Effective mass along ∇x from the ground state's density, in a square lattice with plane group p4

In the infinite continuum, H = −∇² + (∇²√ρ)/√ρ has ground state √ρ, where

ρ = 1 − 0.15 C₁ − 0.4 C₂
C₁ = cos(2x − y) + cos(x + 2y)
C₂ = cos 2x cos 2y

For small k along ∇x the lowest band is φ|k|². Bound φ = m/m*, which is also a mean-field condensate's superfluid fraction at this density.

Bounds are rounded outwards (lower ones down, upper ones up). Percentages come from the printed numbers.

For periodic u, the state √ρ exp(iκ(x + u)) has energy κ²J, where J = ⟨ρ|∇(x + u)|²⟩ is a mean over the cell. The best u is exact to order κ², so φ = min J. Subdivision and a term-by-term estimate prove 0.3 ≤ ρ ≤ 1.59, so φ ≥ 0.3. By Cauchy–Schwarz, any conserved current also gives a lower bound. A uniform one gives φ ≥ 1/⟨1/ρ⟩ ≥ 0.92, and straight streamlines (Leggett) the mean of each line's harmonic mean, φ ≥ 0.93. At fixed x, ρ averages to 1, so no u(x) improves on φ ≤ 1.

Any u has a residual r = ∇·ρ∇(x + u), and correcting it would lower J by exactly ⟨r (−∇·ρ∇)⁻¹ r⟩. Replacing ρ there by its extremes puts the minimum between J − R/0.3 and J − R/1.59, where R = ⟨r (−∇²)⁻¹ r⟩. These 20 waves are needed, with −∇²f = tf:

wave | t | mean square
f₁ = sin(2x − y) | 5 | 1/2
f₂ = sin(x + 2y) | 5 | 1/2
f₃ = sin(2x + 2y) | 8 | 1/2
f₄ = sin(2x − 2y) | 8 | 1/2
f₅ = sin x | 1 | 1/2
f₆ = sin y | 1 | 1/2
f₇ = sin 3x | 9 | 1/2
f₈ = sin 3y | 9 | 1/2
f₉ = sin(3x + y) | 10 | 1/2
f₁₀ = sin(x − 3y) | 10 | 1/2
f₁₁ = sin 4x | 16 | 1/2
f₁₂ = sin 4y | 16 | 1/2
f₁₃ = sin(4x + y) | 17 | 1/2
f₁₄ = sin(x − 4y) | 17 | 1/2
f₁₅ = sin(4x − 2y) | 20 | 1/2
f₁₆ = sin(2x + 4y) | 20 | 1/2
f₁₇ = sin(4x − 3y) | 25 | 1/2
f₁₈ = sin(3x + 4y) | 25 | 1/2
f₁₉ = sin(4x + 4y) | 32 | 1/2
f₂₀ = sin(4x − 4y) | 32 | 1/2

∇x·∇C₁ = −2 f₁ − f₂ and ∇x·∇C₂ = −f₃ − f₄. So u = 0 has r = 0.3 f₁ + 0.15 f₂ + 0.4 f₃ + 0.4 f₄ and R = 0.3²×(1/2)/5 + 0.15²×(1/2)/5 + 0.4²×(1/2)/8 + 0.4²×(1/2)/8 ≈ 0.03125, giving 0.895 ≤ φ ≤ 0.981, which gains nothing from below. Next vary u in f₁, f₂, f₃ and f₄.

−∇·(C₁∇f₁) = (5/2) f₉ + (5/2) f₁₀ + 5 f₁₅
−∇·(C₂∇f₁) = −(1/4) f₆ − (3/4) f₈ + (7/4) f₁₃ + (11/4) f₁₇
−∇·(C₁∇f₂) = (5/2) f₉ − (5/2) f₁₀ + 5 f₁₆
−∇·(C₂∇f₂) = (1/4) f₅ + (3/4) f₇ − (7/4) f₁₄ + (11/4) f₁₈
−∇·(C₁∇f₃) = f₅ + 3 f₈ + 5 f₁₃ + 7 f₁₈
−∇·(C₂∇f₃) = 2 f₁₁ + 2 f₁₂ + 4 f₁₉
−∇·(C₁∇f₄) = −f₆ + 3 f₇ + 5 f₁₄ + 7 f₁₇
−∇·(C₂∇f₄) = 2 f₁₁ − 2 f₁₂ + 4 f₂₀

With coefficients c₁, c₂, c₃ and c₄, J = 1 − 0.3 c₁ − 0.15 c₂ − 0.4 c₃ − 0.4 c₄ + 2.5 c₁² + 2.5 c₂² + 4 c₃² + 4 c₄². Near its minimum, u = 0.06 f₁ + 0.03 f₂ + 0.05 f₃ + 0.05 f₄ has J ≈ 0.96875 and
r = 0.0105 f₅ − 0.0135 f₆ + 0.0315 f₇ + 0.0045 f₈ + 0.03375 f₉ + 0.01125 f₁₀ + 0.08 f₁₁ + 0.0795 f₁₃ + 0.0165 f₁₄ + 0.045 f₁₅ + 0.0225 f₁₆ + 0.1185 f₁₇ + 0.0855 f₁₈ + 0.08 f₁₉ + 0.08 f₂₀.
Then R ≈ 0.00135 (its largest parts being 21% from f₁₇, 15% from f₁₁ and 14% from f₁₃), so 0.9642 ≤ φ ≤ 0.9680. The best u has the symmetry of ∇x·∇ρ, and all such waves up to a cutoff give:

symmetrized waves in u | J ≤ | φ ≥ | φ ≤ | width/(1 − φ) | time
12 with t ≤ 8 | 0.9687 | 0.9645 | 0.9679 | 10% | 4 ms
28 with t ≤ 17 | 0.9681 | 0.9655 | 0.9676 | 6.4% | 1 ms
64 with t ≤ 40 | 0.967251 | 0.967140 | 0.967230 | 0.27% | 2 ms
142 with t ≤ 89 | 0.9672100 | 0.9672055 | 0.9672092 | 0.011% | 6 ms
316 with t ≤ 200 | 0.96720814 | 0.96720809 | 0.96720813 | 0.00012% | 14 ms

So 1.03390363 ≤ m*/m ≤ 1.03390368. Second order in ρ − 1 gives 1 − 0.03125, which is provably too high, by about 4.7% of 1 − φ.

Changing the modulation gives:

ρ | second order | certified φ
1 − 0.075 C₁ − 0.2 C₂ | 0.9922 | [0.9921, 0.9922]
1 − 0.4 C₂ | 0.9800 | [0.9795, 0.9796]
1 − 0.15 C₁ | 0.9888 | [0.9886, 0.9887]